4-state Potts model on the body-centred tetragonal lattice, with J₁, J₂, J₃, J₄ and J₅

The infinite body-centred tetragonal lattice consists of the integer points (x, y, z) with all three coordinates even or all odd, with metric R² = x² + y² + 3z². Each site has one of 4 colours s, and H = Σ J δ(sᵢ, sⱼ), counting each pair once, with couplings labelled by symmetry class.

class | R² | example | pairs per site
1 | 4 | (0,0,0) to (2,0,0) | 2
2 | 5 | (0,0,0) to (1,1,1) | 4
3 | 8 | (0,0,0) to (2,2,0) | 2
4 | 12 | (0,0,0) to (0,0,2) | 1
5 | 13 | (0,0,0) to (3,1,1) | 8

Bound the ground-state energy per site, E₀, for (J₁, J₂, J₃, J₄, J₅) = (−3, 3, 2, 2, −2), (12, 5, 4, 3, 1), (3, 1, 3, 3, 3) and (4, 1, 2, 1, 1).

With spatial averages P = ⟨δ(sᵢ, sⱼ)⟩, the energy per site is E = 2J₁P₁ + 4J₂P₂ + 2J₃P₃ + J₄P₄ + 8J₅P₅. An inequality that holds in every state of a small cluster can be averaged over all the cluster's symmetry images. That makes it a linear constraint on these moments in any configuration, periodic or not. Below, a, b, c, … are the values on a cluster's sites, in order, and brackets give the classes of their pairs. Each step adds a constraint that the last optimum violates, and minimizes E again. The steps were picked from a wider search, with the final certificate known.

For (−3, 3, 2, 2, −2), E = −6P₁ + 12P₂ + 4P₃ + 2P₄ − 16P₅. Term by term, E ≥ −22 at the moments (P₁, P₂, P₃, P₄, P₅) = (1, 0, 0, 0, 1).
On the triangle a (−2,0,0), b (0,0,0), c (1,1,1) [ab in class 1; bc in 2; ac in 5], weights −1, 1, 1 give ⟨Σ N²⟩ = 3 − 2P₁ + 2P₂ − 2P₅ ≥ 1, or L₁ = 1 − P₁ + P₂ − P₅ ≥ 0. Here N is the total weight of the sites of one colour, and 4 integers with a given sum have the least Σ N² when as equal as possible. It was −1 at the last optimum; now linear programming gives E ≥ −16 at (0, 0, 0, 0, 1).
On the triangle a (0,0,0), b (3,1,1), c (1,3,1) [bc in 3; ab, ac in 5], weights −1, 1, 1 give ⟨Σ N²⟩ = 3 + 2P₃ − 4P₅ ≥ 1, or L₂ = 1 + P₃ − 2P₅ ≥ 0. It was −1; now E ≥ −12 at (0, 0, 1, 0, 1).
On (0,0,0), (3,1,1), (0,0,2) [ac in 4; ab, bc in 5], weights 1, −1, 1 give ⟨Σ N²⟩ = 3 + 2P₄ − 4P₅ ≥ 1, or L₃ = 1 + P₄ − 2P₅ ≥ 0. It was −1; now E ≥ −11 at (1/2, 0, 0, 0, 1/2).
On the tetrahedron a (0,0,0), b (1,1,1), c (3,1,1), d (0,0,2) [bc in 1; ab, bd in 2; ad in 4; ac, cd in 5], weights 1, 1, −1, 1 give ⟨Σ N²⟩ = 4 − 2P₁ + 4P₂ + 2P₄ − 4P₅ ≥ 1+1, or L₄ = 1 − P₁ + 2P₂ + P₄ − 2P₅ ≥ 0. It was −1/2; now E ≥ −10 at (1/2, 0, 0, 1/2, 1/2).
On a (0,0,0), b (1,1,1), c (3,1,1), d (1,3,1), e (0,0,2) [bc, bd in 1; ab, be in 2; cd in 3; ae in 4; ac, ad, ce, de in 5], weights 1, 1, −1, −1, 1 give ⟨Σ N²⟩ = 5 − 4P₁ + 4P₂ + 2P₃ + 2P₄ − 8P₅ ≥ 1, or L₅ = 2 − 2P₁ + 2P₂ + P₃ + P₄ − 4P₅ ≥ 0. It was −1/2, but (0, 0, 1, 1, 1) still reaches −10.
On the tetrahedron a (0,0,0), b (0,2,0), c (1,1,1), d (3,1,1) [ab, cd in 1; ac, bc in 2; ad, bd in 5], weights 1, 1, 1, −1 give ⟨Σ N²⟩ = 4 + 4P₂ − 4P₅ ≥ 1+1, or L₆ = 1 + 2P₂ − 2P₅ ≥ 0. It was −1; now E ≥ −9 at (1/2, 0, 0, 1, 1/2).
The certificate is E + 9 = L₂ + 3L₅ + L₆ + 4P₂ + (1 − P₄), in which no term is negative. From above, a search of periodic cells suggests colour 1 where y ≡ 0 mod 3; colour 2 for 1; otherwise colour 3 (3-site cell). Per cell 3 of 6, 0 of 12, 0 of 6, 3 of 3 and 12 of 24 pairs are alike, which matches the optimum, so E₀ = −9.
Relative to the ordering energy (a uniformly random configuration’s energy minus this one’s), −1 + 9 = 8, the gap went 163%, 88%, 38%, 25%, 13%, 13%, 0, and dropping one constraint reopens it to 13% (L₅) or 13% (L₆). Dropping just L₂ costs nothing. For general couplings the multipliers are J₁ + 2J₃ on L₂, −J₁ on L₅, J₁ − 2J₃ − 4J₅ on L₆, 4J₂ + 4J₃ + 8J₅ on P₂ and −J₁ − J₄ on (1 − P₄). Varying J₂ alone, the proof holds for J₂ ≥ 2.

For (12, 5, 4, 3, 1), E = 24P₁ + 20P₂ + 8P₃ + 3P₄ + 8P₅. With L₁ to L₆, E ≥ 0 at (0, 0, 0, 0, 0).
On a (0,0,0), b (2,0,0), c (0,2,0), d (2,2,0), e (−1,1,1) [ab, ac, bd, cd in 1; ae, ce in 2; ad, bc in 3; be, de in 5], unit weights give ⟨Σ N²⟩ = 5 + 8P₁ + 4P₂ + 4P₃ + 4P₅ ≥ 4+1+1+1, or L₇ = −1 + 4P₁ + 2P₂ + 2P₃ + 2P₅ ≥ 0. It was −1; now E ≥ 4 at (0, 0, 0, 0, 1/2).
On a (1,1,−1), b (0,0,0), c (2,0,0), d (0,2,0), e (1,1,1) [bc, bd in 1; ab, ac, ad, be, ce, de in 2; cd in 3; ae in 4], unit weights give ⟨Σ N²⟩ = 5 + 4P₁ + 12P₂ + 2P₃ + 2P₄ ≥ 4+1+1+1, or L₈ = −1 + 2P₁ + 6P₂ + P₃ + P₄ ≥ 0. It was −1; now E ≥ 26/5 at (0, 1/10, 2/5, 0, 0).
On the sites of L₅, unit weights give ⟨Σ N²⟩ = 5 + 4P₁ + 4P₂ + 2P₃ + 2P₄ + 8P₅ ≥ 4+1+1+1, or L₉ = −1 + 2P₁ + 2P₂ + P₃ + P₄ + 4P₅ ≥ 0. It was −2/5; now E ≥ 11/2 at (0, 0, 1/2, 1/2, 0).
On a (0,0,0), b (2,0,0), c (0,2,0), d (2,2,0), e (−1,1,1), f (1,1,1) [ab, ac, bd, cd, ef in 1; ae, af, bf, ce, cf, df in 2; ad, bc in 3; be, de in 5], unit weights give ⟨Σ N²⟩ = 6 + 10P₁ + 12P₂ + 4P₃ + 4P₅ ≥ 4+4+1+1, or L₁₀ = −2 + 5P₁ + 6P₂ + 2P₃ + 2P₅ ≥ 0. It was −1; now E ≥ 7 at (0, 1/4, 0, 0, 1/4).
The certificate is E − 7 = L₇ + 3L₁₀ + 5P₁ + 3P₄. Take colour 1 at (0,0,0); colour 2 at (0,0,2); colour 3 at (2,0,0); otherwise colour 4, with periods (1,1,1), (3,−1,−1), (−1,3,−1) (4-site cell). Per cell 0 of 8, 4 of 16, 0 of 8, 0 of 4 and 8 of 32 pairs are alike, which matches the optimum, so E₀ = 7.
Relative to the ordering energy, 63/4 − 7 = 35/4, the gap went 80%, 34%, 21%, 17%, 0, and dropping one constraint reopens it to 2.3% (L₇) or 17% (L₁₀). The simpler choice of colour 1 where x − y ≡ 0 mod 3; colour 2 for 2; otherwise colour 3 (3-site cell) has moments (0, 1/2, 1/2, 1, 0), so the certificate's nonzero terms are L₇ = 1, L₁₀ = 2 and P₄ = 1, and it lies 1 + 3·2 + 3·1 = 10 above the lower bound.

For (3, 1, 3, 3, 3), E = 6P₁ + 4P₂ + 6P₃ + 3P₄ + 24P₅. With L₁ to L₁₀, E ≥ 2 at (0, 1/2, 0, 0, 0).
On a (0,0,0), b (2,0,0), c (0,2,0), d (2,2,0), e (1,1,1) [ab, ac, bd, cd in 1; ae, be, ce, de in 2; ad, bc in 3], weights 1, 1, 1, 1, −1 give ⟨Σ N²⟩ = 5 + 8P₁ − 8P₂ + 4P₃ ≥ 1+1+1, or L₁₁ = 1 + 4P₁ − 4P₂ + 2P₃ ≥ 0. It was −1; now E ≥ 9/4 at (1/8, 3/8, 0, 0, 0).
On the octahedron a (1,1,−1), b (0,0,0), c (2,0,0), d (0,2,0), e (2,2,0), f (1,1,1) [bc, bd, ce, de in 1; ab, ac, ad, ae, bf, cf, df, ef in 2; be, cd in 3; af in 4], weights −1, 1, 1, 1, 1, −1 give ⟨Σ N²⟩ = 6 + 8P₁ − 16P₂ + 4P₃ + 2P₄ ≥ 1+1, or L₁₂ = 2 + 4P₁ − 8P₂ + 2P₃ + P₄ ≥ 0. It was −1/2; now E ≥ 7/3 at (1/6, 1/3, 0, 0, 0).
On a (0,0,0), b (3,−1,1), c (3,1,1), d (1,3,1), e (0,0,2) [bc in 1; cd in 3; ae in 4; ab, ac, ad, be, ce, de in 5; bd in a further class 7, with R² = 20], unit weights give ⟨Σ N²⟩ = 5 + 2P₁ + 2P₃ + 2P₄ + 12P₅ + 2P₇ ≥ 4+1+1+1, or −1 + P₁ + P₃ + P₄ + 6P₅ + P₇ ≥ 0. On a (0,0,0), b (−1,−1,1), c (3,1,1), d (1,3,1), e (0,0,2) [ab, be in 2; cd in 3; ae in 4; ac, ad, ce, de in 5; bc, bd in 7], weights 1, −1, 1, 1, 1 give ⟨Σ N²⟩ = 5 − 4P₂ + 2P₃ + 2P₄ + 8P₅ − 4P₇ ≥ 1+1+1, or 1 − 2P₂ + P₃ + P₄ + 4P₅ − 2P₇ ≥ 0. Adding these two with weights 2 and 1 cancels P₇ and leaves L₁₃ = −1 + 2P₁ − 2P₂ + 3P₃ + 3P₄ + 16P₅ ≥ 0. It was −4/3; now E ≥ 11/4 at (1/4, 1/8, 0, 1/4, 0).
On a (0,0,0), b (2,0,0), c (0,2,0), d (3,1,1), e (1,3,1) [ab, ac in 1; bd, ce in 2; bc, de in 3; ad, ae, be, cd in 5], unit weights give ⟨Σ N²⟩ = 5 + 4P₁ + 4P₂ + 4P₃ + 8P₅ ≥ 4+1+1+1, or L₁₄ = −1 + 2P₁ + 2P₂ + 2P₃ + 4P₅ ≥ 0. It was −1/4; now E ≥ 3 at (1/2, 0, 0, 0, 0).
The certificate is E − 3 = (1/2)L₉ + (1/2)L₁₃ + 2L₁₄ + P₄ + 6P₅. Take colour 1 at (0,0,0); colour 2 at (0,0,2); colour 3 at (1,1,1); otherwise colour 4, with periods (0,2,0), (4,0,0), (2,0,2) (4-site cell). Per cell 4 of 8, 0 of 16, 0 of 8, 0 of 4 and 0 of 32 pairs are alike, which matches the optimum, so E₀ = 3.
Relative to the ordering energy, 43/4 − 3 = 31/4, the gap went 13%, 9.7%, 8.6%, 3.2%, 0, and dropping one constraint reopens it to 1.2% (L₉), 8.6% (L₁₃) or 3.2% (L₁₄). As P₂ = −(1/4)L₉ − (1/4)L₁₃ + (1/2)L₁₄ + P₄ + 3P₅, and P₂ ≥ 0 always, any configuration within ε of E₀ has 0 ≤ P₂ ≤ ε.

For (4, 1, 2, 1, 1), E = 8P₁ + 4P₂ + 4P₃ + P₄ + 8P₅. With L₁ to L₁₄, E ≥ 9/4 at (0, 1/4, 1/4, 1/4, 0).
On a (1,1,−1), b (−2,0,0), c (0,0,0), d (−2,2,0), e (0,2,0), f (1,1,1) [bc, bd, ce, de in 1; ac, ae, cf, ef in 2; be, cd in 3; af in 4; ab, ad, bf, df in 5], unit weights give ⟨Σ N²⟩ = 6 + 8P₁ + 8P₂ + 4P₃ + 2P₄ + 8P₅ ≥ 4+4+1+1, or L₁₅ = −2 + 4P₁ + 4P₂ + 2P₃ + P₄ + 4P₅ ≥ 0. It was −1/4; now E ≥ 26/11 at (0, 7/22, 2/11, 4/11, 0).
On a (0,0,0), b (2,0,0), c (0,2,0), d (2,2,0), e (1,−1,1), f (−1,1,1) [ab, ac, bd, cd in 1; ae, af, be, cf in 2; ad, bc, ef in 3; bf, ce, de, df in 5], unit weights give ⟨Σ N²⟩ = 6 + 8P₁ + 8P₂ + 6P₃ + 8P₅ ≥ 4+4+1+1, or L₁₆ = −2 + 4P₁ + 4P₂ + 3P₃ + 4P₅ ≥ 0. It was −2/11; now E ≥ 128/51 at (0, 11/34, 10/51, 10/51, 1/34).
On (0,0,0), (3,3,1), (0,0,2) [ac in 4; ab, bc in a further class 8, with R² = 21], weights 1, −1, 1 give ⟨Σ N²⟩ = 3 + 2P₄ − 4P₈ ≥ 1, or 1 + P₄ − 2P₈ ≥ 0. On the octahedron a (0,0,0), b (2,0,0), c (0,2,0), d (3,1,1), e (1,3,1), f (3,3,1) [ab, ac, df, ef in 1; bd, ce in 2; bc, de in 3; ad, ae, be, bf, cd, cf in 5; af in 8], unit weights give ⟨Σ N²⟩ = 6 + 8P₁ + 4P₂ + 4P₃ + 12P₅ + 2P₈ ≥ 4+4+1+1, or −2 + 4P₁ + 2P₂ + 2P₃ + 6P₅ + P₈ ≥ 0. Adding these two with weights 1 and 2 cancels P₈ and leaves L₁₇ = −3 + 8P₁ + 4P₂ + 4P₃ + P₄ + 12P₅ ≥ 0. It was −19/51; now E ≥ 37/14 at (0, 17/56, 1/7, 1/7, 5/56).
On a (−2,0,0), b (0,0,0), c (2,0,0), d (−2,2,0), e (0,2,0), f (2,2,0) [ab, ad, bc, be, cf, de, ef in 1; ae, bd, bf, ce in 3; ac, df in a further class 6′, with R² = 16; af, cd in 7], unit weights give ⟨Σ N²⟩ = 6 + 14P₁ + 8P₃ + 4P₆′ + 4P₇ ≥ 4+4+1+1, or −2 + 7P₁ + 4P₃ + 2P₆′ + 2P₇ ≥ 0. On a (1,1,−1), b (0,0,0), c (4,0,0), d (0,2,0), e (4,2,0), f (1,1,1) [bd, ce in 1; ab, ad, bf, df in 2; af in 4; ac, ae, cf, ef in 5; bc, de in 6′; be, cd in 7], weights 1, −1, 1, −1, 1, 1 give ⟨Σ N²⟩ = 6 + 4P₁ − 8P₂ + 2P₄ + 8P₅ − 4P₆′ − 4P₇ ≥ 1+1, or 2 + 2P₁ − 4P₂ + P₄ + 4P₅ − 2P₆′ − 2P₇ ≥ 0. Adding these two cancels P₆′ and P₇ and leaves L₁₈ = 9P₁ − 4P₂ + 4P₃ + P₄ + 4P₅ ≥ 0. It was −1/7; now E ≥ 8/3 at (0, 7/24, 1/6, 1/6, 1/12).
The certificate is E − 8/3 = (1/2)L₁₅ + (1/3)L₁₆ + (1/3)L₁₇ + (1/6)L₁₈ + (1/2)P₁. Take colour 1 at (0,0,0), (4,0,0), (2,4,0), (−1,−1,1), (5,1,1), (1,3,1), (2,2,2), (3,3,3); colour 2 at (2,−2,0), (−2,0,0), (2,2,0), (−1,1,1), (3,3,1), (−1,5,1), (0,0,2), (1,3,3); colour 3 at (0,−2,0), (0,2,0), (4,2,0), (−2,4,0), (1,−1,1), (3,1,1), (−1,3,1), (3,5,1), (2,0,2), (1,1,3); otherwise colour 4, with periods (6,0,2), (0,6,2), (0,0,4) (36-site cell). Per cell 0 of 72, 40 of 144, 8 of 72, 0 of 36 and 48 of 288 pairs are alike, and the moments are (0, 5/18, 1/9, 0, 1/6), so 8/3 ≤ E₀ ≤ 26/9. The gap, (1/3)·(1/9) + (1/3)·(5/9) = 2/9, comes from L₁₆ = 1/9 and L₁₇ = 5/9. The search did not close it.
Relative to the ordering energy, 25/4 − 26/9 = 121/36, the gap went 19%, 16%, 11%, 7.3%, 6.6%, and dropping one constraint widens it to 9.1% (L₁₅), 8.1% (L₁₆), 11% (L₁₇) or 7.3% (L₁₈). The simpler choice of colour 1 at (0,0,0); colour 2 at (0,0,2); colour 3 at (2,0,0); otherwise colour 4, with periods (1,1,1), (3,−1,−1), (−1,3,−1) (4-site cell) has moments (0, 1/4, 0, 0, 1/4), so the certificate's nonzero term is L₁₇ = 1, and it lies (1/3)·1 = 1/3 above the lower bound.

The searches whose results were kept took 6 s.